Sum-rule bounds on the π polarizability of 2-cyanopyridine

2-Cyanopyridine, C₆H₄N₂, is the planar ring N–C(CN)–CH–CH–CH–CH, numbered 1 to 6 in that order, with C7–N8 on C2. The ring atoms lie on a circle in the yz plane, with z pointing from its centre to N1 and numbers increasing from +z towards +y, and outside bonds are radial. It has N1–C2 = 1.33, C2–C3 = 1.41, C3–C4 = 1.40, C4–C5 = 1.40, C5–C6 = 1.40, C6–N1 = 1.33, C2–C7 = 1.44, C7–N8 = 1.16 and C–H = 1.09 Å. Ĥ is the Coulomb Hamiltonian of 8 π electrons (46 more are frozen) in 8 orbitals: π₁² π₂² π₃² π₄² of Hartree–Fock (RHF) in cc-pVDZ, and the 4 virtual π combinations closest to the STO-3G space. Its rounded integrals define a finite-basis problem, not the continuum one. Energies are in Eh, with totals counted from E(RHF) = −338.447 Eh. The Fock levels are π₁ −0.583 (26% on C2), π₂ −0.488, π₃ −0.405 (35% on C4), π₄ −0.366, π₅ 0.149 (25% on C2), π₆ 0.190 (32% on C6), π₇ 0.339 (29% on C7) and π₈ 0.453 (23% on C2). Percentages are uncertified weights of orbitals on atoms and, below, of vectors in excitations i → a of the RHF determinant (only the largest are listed).

ψ is the lowest of 1764 ¹A′ states (in Cs). An excited state n, at ω above it, has strength s = |⟨n|Y|ψ⟩|², where Y sums the electrons' coordinates. Bound α_yy = 2Σs/ω, and likewise α_zz, in atomic units, from the sums m_k = Σsωᵏ, which are expectation values in ψ, and a sharp floor under ω. Bounds are rounded outwards. Widths are taken from the printed bounds; other table entries, intermediate steps and diagnostics use unrounded values.

Y takes ψ into 1763 excited ¹A′ states, as 32% π₄ → π₅, 16% π₃ → π₅ and 14% π₄ → π₆. The lowest (25% π₄ → π₆) has ω ≥ Δ = 0.235. Both ψ and Δ come from an untimed diagonalization, and are then verified. The sums are m₀ = 6.42885, m₁ = 2.75187, m₂ = 1.22913 and m₃ = 0.585788. Putting every ω at Δ gives Unsöld's α_yy ≤ 2m₀/Δ = 12.858/0.235 ≈ 54.8. The mean is a₁ = m₁/m₀ = 0.42805, so by convexity α_yy ≥ 12.858/0.42805 ≈ 30.0. With the variance b₁² = m₂/m₀ − a₁² ≈ 0.00796, the worst case is a 2×2 matrix with elements a₁, b₁ and a* that has one level at Δ. That needs a* = 0.235 + 0.00796/(0.42805 − 0.235) ≈ 0.276, so α_yy ≤ 12.858/(0.42805 − 0.00796/0.2763) ≈ 32.3. From m₃ the true element is a₂ ≈ 0.7373, and 12.858/(0.42805 − 0.00796/0.7373) ≈ 30.81 is a lower bound again. In general the sums through m_2k fix k Lanczos steps, and α_yy = 2m₀/(a₁ − b₁²/(a₂ − b₂²/…)). As the derivatives of 1/ω alternate in sign, this is too low when cut off after a_k (Gauss), and too high when closed by the a* that puts a pole at Δ (Radau):
k | a_k | b_k | a* | α_yy ≥ | ≤ | width/middle
1 | 0.4280 | 0.08924 | 0.2763 | 30.0 | 32.3 | 7.4%
2 | 0.7373 | 0.2770 | 0.4015 | 30.81 | 31.10 | 0.94%
3 | 0.9563 | 0.4444 | 0.5909 | 30.913 | 30.977 | 0.21%
4 | 1.085 | 0.5023 | 0.7459 | 30.939 | 30.958 | 0.061%
5 | 1.188 | 0.5732 | 0.9776 | 30.9487 | 30.9541 | 0.017%

The 5 steps take 17 ms. At k = 2, Gauss puts the rounded strengths 5.998 at 0.404 and 0.430 at 0.761, and Radau 0.345 at 0.235, 5.916 at 0.426 and 0.168 at 0.906. The uncertified spectrum's main lines are 0.415 at 0.346 (19% π₄ → π₅), 0.492 at 0.367 (31% π₄ → π₅) and 3.80 at 0.418 (24% π₃ → π₆). Radau's pole at Δ gives 9.4% of its bound, but the real level only 1.9% of α_yy. The upper side has 51% of the unrounded slack. The oscillator strengths sum to 2m₁ = 5.50, against 8 active electrons.

Z takes ψ into 1763 excited ¹A′ states, as 31% π₄ → π₅, 18% π₃ → π₆ and 16% π₄ → π₆. The lowest (25% π₄ → π₆) has ω ≥ Δ = 0.235. Here m₀ = 5.029, so α_zz ≤ 10.06/0.235 ≈ 43, and then:
k | a_k | b_k | a* | α_zz ≥ | ≤ | width/middle
1 | 0.4342 | 0.08858 | 0.2744 | 23.1 | 24.8 | 7.1%
2 | 0.7452 | 0.2773 | 0.3984 | 23.73 | 23.95 | 0.92%
3 | 0.9659 | 0.4030 | 0.5211 | 23.809 | 23.850 | 0.17%

By each table's last row, the difference α_yy − α_zz lies in [7.0987, 7.1451], and its sign is settled at k = 1. At a frequency ν < 0.235, 2/ω becomes 1/(ω − ν) + 1/(ω + ν). At k = 5, the ν² coefficient of α_yy lies in [191.8, 193.0], and α_yy(ν) in:
ν | k = 1 | k = 2 | k = 5
0.07 | [30.8, 33.7] | [31.74, 32.16] | [31.920, 31.934]
0.14 | [33.6, 39.8] | [34.9, 36.1] | [35.286, 35.367]
0.21 | [39.5, 76.1] | [41.8, 51.7] | [43.1, 44.9]